The monomer–dimer gas on the square lattice with two types of bond

The infinite square lattice has a site at each integer (r₁,r₂). Sites that differ by (1,0) share a bond of type 1, and those that differ by (0,1) share a bond of type 2. Dimers cover bonds, no two sharing a site, with activity 2z on type 1 and z on type 2, where z = 1. Bound the pressure p = lim (ln Z)/N per site.

Bounds are rounded outwards (lower ones down, upper ones up). Gaps and percentages come from the printed numbers.

By Heilmann–Lieb the matching polynomial's roots are real, with squares x ≤ 4×5 = 20, as a path continues along bonds of total weight at most 5. So p is the mean of g(x) = ½ ln(1 + x), whose derivatives alternate in sign. By Godsil, ⟨xᵏ⟩ counts closed walks of length 2k on the tree of self-avoiding paths, each outward step weighted by its activity over z.

From any site, the paths of 1, 2, … steps weigh 6, 26, 114, 466, 1938, and the closed walks of 2, 4, … steps 6, 6² + 2×2×4 + 2×5 = 62, 6³ + 2×6×26 + 2×2×4² + 2×5² + 114 = 756, then 9990 and 138396.
With one ring of 4 bonds per cell, of total weight 4, the mean first departs from that on the tree of all non-reversing paths at k = 4: 10022 − 8×4 = 9990.

For k = 0, 1, …, the moments mₖ = ⟨xᵏ⟩ begin 1, 6, 62, 756, 9990, 138396, 1977548, 28880424. The means of (20 − x)xᵏ begin 14, 58, 484, 5130, 61404, 790372.

A Gauss, Radau or Lobatto rule replaces the spectrum by a few weighted nodes with the same moments up to order K, fixing none, one or both ends of x's range as nodes. The others are the roots of a polynomial that is orthogonal under the weight which vanishes at those ends. The rule integrates a Hermite interpolant of g, whose remainder has one sign, so rules with a node at 0 give lower bounds and the others upper bounds.
K = 1: Lobatto gives (7/10) g(0) + (3/10) g(20), so p ≥ 0.456.
   Gauss gives g(6), so p ≤ 0.973.
K = 2: Radau gives (13/31) g(0) + (18/31) g(31/3), so p ≥ 0.704.
   Radau gives (98/111) g(29/7) + (13/111) g(20) ≈ 0.7229 + 0.1783, so p ≤ 0.902.
K = 3: Lobatto gives (853/2420) g(0) + 0.5963 g(242/29) + (173/3380) g(20) ≈ 0 + 0.666 + 0.078, so p ≥ 0.744.
   Gauss, from the roots of 13x² − 192x + 346, gives 0.6310 g((96 − √4718)/13) + 0.36897 g((96 + √4718)/13) ≈ 0.3571 + 0.4824, so p ≤ 0.840.
K = 4: Radau, from the roots of 173x² − 3267x + 11961, gives 0.2579 g(0) + 0.4836 g(4.968) + 0.2585 g(13.92) ≈ 0 + 0.432 + 0.349, so p ≥ 0.781.
   Radau, from the roots of 853x² − 10937x + 15821, gives 0.5640 g(1.662) + 0.4137 g(11.16) + 0.02231 g(20) ≈ 0.276 + 0.517 + 0.034, so p ≤ 0.827.
K = 5: Lobatto, from the roots of 15821x² − 269628x + 850659, gives 0.23089 g(0) + 0.45634 g(4.180) + 0.30304 g(12.86) + 0.0097312 g(20) ≈ 0 + 0.375 + 0.398 + 0.015, so p ≥ 0.788.
   Gauss, from the roots of 3085x³ − 71322x² + 406233x − 347694, gives 0.4403 g(1.036) + 0.3677 g(7.421) + 0.1920 g(14.66) ≈ 0.157 + 0.392 + 0.264, so p ≤ 0.813.
K = 6: Radau, from the roots of 173847x³ − 4733231x² + 36376938x − 68963175, gives 0.1846 g(0) + 0.3781 g(2.829) + 0.2875 g(9.270) + 0.14975 g(15.128) ≈ 0 + 0.2538 + 0.3348 + 0.2082, so p ≥ 0.796.
   Radau, from the roots of 1964083x³ − 41886749x² + 213487402x − 156059185, gives 0.40387 g(0.87508) + 0.3620 g(6.516) + 0.22999 g(13.936) + 0.004145 g(20) ≈ 0.1269 + 0.3651 + 0.3109 + 0.0063, so p ≤ 0.810.

Gaps are relative to the last row's midpoint, p ≈ 0.803, and some odd K are skipped.
K | p ≥ | p ≤ | gap/p
6 | 0.796 | 0.810 | 1.7%
7 | 0.7986 | 0.8054 | 0.85%
8 | 0.8008 | 0.8046 | 0.47%
10 | 0.8020 | 0.8032 | 0.15%
12 | 0.80236 | 0.80273 | 0.046%
14 | 0.80247 | 0.80260 | 0.016%
These rules and 14 exact moments took 0.2 s. The Mayer series begins 3 − 31/2 + 126 − 4995/4 ≈ −1135, with growing terms. At K = 8, knowing only x ≤ 40 gives p ≤ 0.8050, and having no ceiling p ≤ 0.8054, which multiply the gap by 1.1 and 1.2.

The covered share of the sites is ρ = ⟨zx/(1 + zx)⟩. Its derivatives in x alternate too, and the rules without the top node are Padé approximants. These are the first few.
ρ ≤ 6z/(1 + 6z) ≤ 0.8572
ρ ≥ 18z/(3 + 31z) ≥ 0.5294
ρ ≤ (78z + 346z²)/(13 + 192z + 346z²) ≤ 0.7696
ρ ≥ (1038z + 8876z²)/(173 + 3267z + 11961z²) ≥ 0.6437
ρ ≤ (18510z + 236662z² + 347694z³)/(3085 + 71322z + 406233z² + 347694z³) ≤ 0.7279
K = 14 gives 0.69899 ≤ ρ ≤ 0.69985. The Bethe approximation, which ignores rings, gives p ≈ 0.8008, and that lies 0.21% of p below the lower bound.